Band bottom of a body-centred tetragonal array of quantum dots with space group I4/mmm

A particle in the infinite continuum has H = −∇²/(4π²) + V. The cell is spanned by perpendicular vectors of lengths 1, 1 and 1.5, with the extra translation (1/2, 1/2, 1/2). With centres in fractional coordinates, V = −0.3 in a ball of radius 0.39 centred at (0, 0, 0); and V = 0 elsewhere. Bound its least energy E₀.

Bounds are rounded outwards (lower ones down, upper ones up), and each term in a sum's upper bound is rounded up. Percentage widths come from the printed numbers.

The balls fill f = 2×(4π/3)×0.39³/1.5 ≈ 0.3313 of the cell. So ⟨V⟩ ≈ −0.09939, its variance is σ² ≈ 0.01994, and −0.3 ≤ E₀ ≤ −0.0993. Wave vectors are listed in the reciprocal basis, so exp(2πi G·r) is periodic for integers G = (h, j, l) with h + j + l even, and |G|² = h² + j² + (4/9)l². The ground state is periodic, and every wave but the constant has kinetic energy t = |G|² ≥ 13/9. Temple's bound is ⟨V⟩ − σ²/(13/9 − 0.3 − ⟨V⟩) ≥ −0.1155. Capping all those t at 13/9 lowers H to 13/9 + V minus 13/9 times the projector on the constant. So E is a lower bound if 13/9 + V − E is positive, with harmonic mean at least 13/9. At E = −0.1141 that mean is 1/(0.3313/(13/9 − 0.1859) + 0.6687/(13/9 + 0.1141)) ≈ 1.44447.

The Fourier coefficients are V(G) = V f F S, where F = 3(sin x − x cos x)/x³ at x = 2π|G| × radius, and S is the mean of exp(−2πi G·r) over the centres. Let w sum |V(G)|² over a set of equivalent G, so that by Parseval the w total σ². Off the constant, H ≥ t − 0.3, so by the Schur complement any E below 103/90 with Σ w/(t − 0.3 − E) ≤ ⟨V⟩ − E is a lower bound. Try E = −0.1107, with F and w calculated from unrounded values:

G | count | t | x | F | S | w | w/(t − 0.1893) ≤
(1, 0, 1) | 8 | 13/9 | 2.95 | 0.362 | 1 | 0.010365 | 0.00826
(0, 0, 2) | 2 | 16/9 | 3.27 | 0.268 | 1 | 0.001419 | 0.00090
(1, 1, 0) | 4 | 2 | 3.47 | 0.214 | 1 | 0.001808 | 0.00100
(1, 1, 2) | 8 | 34/9 | 4.76 | −0.034 | 1 | 9.35×10⁻⁵ | 0.00003
(2, 0, 0) | 4 | 4 | 4.90 | −0.048 | 1 | 9.27×10⁻⁵ | 0.00003
(1, 0, 3) | 8 | 5 | 5.48 | −0.082 | 1 | 0.000538 | 0.00012
(2, 1, 1) | 16 | 49/9 | 5.72 | −0.086 | 1 | 0.001171 | 0.00023
(2, 0, 2) | 8 | 52/9 | 5.89 | −0.086 | 1 | 0.000578 | 0.00011

The remaining 0.00387, or 19% of σ², has t ≥ 64/9 and adds at most 0.00056. The total, 0.01124, is under ⟨V⟩ − E ≥ 0.01131, so E₀ ≥ −0.1107, which beats −0.1141.

In real space, cut out a ball of radius 0.5 around each dot, with a free (Neumann) wall, which can only lower the energy. These don't overlap, and H ≥ 0 between them. At E = −0.1495 the radial solution sin(qr)/r has q ≈ 2.4375, no node, and u′/u ≈ −0.823 at r = 0.39. The outer solution, with decay rate 2.429 and no slope at the wall, has the lower value −0.824 there. Joined, they make a positive u with Hu ≥ Eu, so E₀ ≥ −0.1495, which is no better than −0.1107.

Now keep all waves below t = Λ, and write [g] for a function's matrix in them. Schur's bound subtracts ([V²] − [V]²)/(Λ − 0.3 − E) from [V]. Capping the kinetic energy at Λ replaces [V] by [1/(Λ + V − E)]⁻¹ − Λ + E, since a positive g is at least [1/g]⁻¹. Either way, E is a lower bound if t plus that matrix has no eigenvalue below E.

waves | Λ | Ritz (upper) | Schur | capped | width/(⟨V⟩ − E₀) | time
1 | 13/9 | −0.099 | −0.116 | −0.115 | 159% | 2 ms
15 | 34/9 | −0.1088 | −0.1106 | −0.1106 | 18% | 3 ms
59 | 64/9 | −0.10930 | −0.10988 | −0.10987 | 5.7% | 7 ms
153 | 121/9 | −0.10936 | −0.10962 | −0.10962 | 2.6% | 24 ms
379 | 229/9 | −0.109416 | −0.109516 | −0.109516 | 0.99% | 0.2 s
975 | 421/9 | −0.109442 | −0.109479 | −0.109479 | 0.37% | 1.9 s

So −0.109479 ≤ E₀ ≤ −0.109442. The table's percentages take ⟨V⟩ − E₀ as 0.010052. From 153 waves on, the width falls about as Λ^−1.6. The Ritz state has kinetic energy 0.011, and 40% of its weight in the balls, which fill 33%.

Second-order perturbation theory has Σw/t ≈ 0.00718 + 0.00080 + 0.00090 + 0.00002 + 0.00002 + 0.00011 + 0.00022 + 0.00010, plus at most 0.00055. Its energy, in [−0.1093, −0.1087], is provably too high.

At other strengths:

V scaled by | ⟨V⟩ | capped, one wave | E₀ from 379 waves
−1 | 0.0994 | 0.0865 | [0.09043, 0.09053]
0.25 | −0.0248 | −0.0258 | [−0.02546, −0.02544]
1 | −0.0994 | −0.1141 | [−0.109516, −0.109416]
4 | −0.3976 | −0.6454 | [−0.5773, −0.5757]